Temple and Schur bounds for Fe₃ as a sulfide-bridged linear trimer

Sites 1, 3 are Fe³⁺ (s = 5/2); site 2 is Fe²⁺ (s = 2). H = Σ J Sᵢ·Sⱼ over 3 bonds (model values, cm⁻¹):
J = 350 on 1–3
J = 110 on 1–2
J = 80 on 2–3
Bound E(S), the lowest energy of total spin S, and find the ground state's spin.

Bounds are rounded outwards (lower ones down, upper ones up), and the terms of Schur's sum are rounded up. Errors and differences come from the printed numbers.

With S(…) summing spins, H is H₀ = 350 S₁·S₃ + 80 S(1,3)·S₂ plus V = 30 S₁·S₂. If S(1,3) has spin a, H₀ has Kambe's levels ε = 135 a(a+1) + 40 S(S+1) − 3302.5. Also 30 S₁·S₂ ≥ −30×2×(5/2 + 1) = −210.

By Weyl, a sector's nth level is at least its nth ε − 210; ρ is this bound for n = 2. Its first Kambe state has ⟨H⟩ = η ≥ E, where each bond of V adds J × projection factors × the dot product of the groups it joins. V's squared elements w to other states follow from 6j symbols, and only nonzero ones are listed. Temple gives E ≥ η − Σw/(ρ − η) if η < ρ. The Schur complement gives E ≥ L if L < ρ and Σ w/(ε − 210 − L) ≤ η − L.

S = 2, 5 multiplets: a = 0 at ε = −3062.5, 1 at −2792.5, 2 at −2252.5, 3 at −1442.5, …
  η = −3062.5 + 0 = −3062.5, and ρ = −3002.5.
  To a = 1 at −2792.5: w = 30²×35/2 = 15750
  Temple: E ≥ −3062.5 − 15750/60 ≥ −3325.0, worse than Weyl's −3272.5.
  Schur: L = −3161.6 works, as 15750/159.1 ≤ 99 ≤ 99.1.

S = 1, 3 multiplets: a = 1 at ε = −2952.5, 2 at −2412.5, 3 at −1602.5.
  η = −2952.5 + 30×(1/2)×(−3) = −2997.5, and ρ = −2622.5.
  To a = 2 at −2412.5: w = 30²×24/5 = 4320
  Temple: E ≥ −2997.5 − 4320/375 ≥ −3009.1.
  Schur: L = −3008.7 works, as 4320/386.2 ≤ 11.19 ≤ 11.2.

Diagonalization certifies −3115.736 ≤ E(2) ≤ −3115.735. Errors from that upper end, relative to η − E ≈ −3062.5 + 3115.735 = 53.235, with Schur and Ritz keeping the lowest Kambe states exactly:
  Weyl: ≥ −3272.5 (294%)
  Temple: ≥ −3325.0 (393%)
  1 state: ≥ −3161.6 (86%), ≤ −3062.5 (100%)
  2 states: ≥ −3116.21 (0.89%), ≤ −3113.9 (3.4%)
  3 states: ≥ −3115.737 (<0.01%), ≤ −3115.726 (0.017%)
Second-order perturbation theory, −3062.5 − 15750/270 ≈ −3120.8, is too low by 9.5% of η − E.

For other spins Weyl gives E(3) ≥ −2762.5 from a = 1, E(0) ≥ −2702.5 from a = 2, E(4) ≥ −1902.5 from a = 2, and no less for the rest. So S = 2 is lowest, by between −3008.7 + 3115.735 = 107.035 and −2997.5 + 3115.736 = 118.236 cm⁻¹.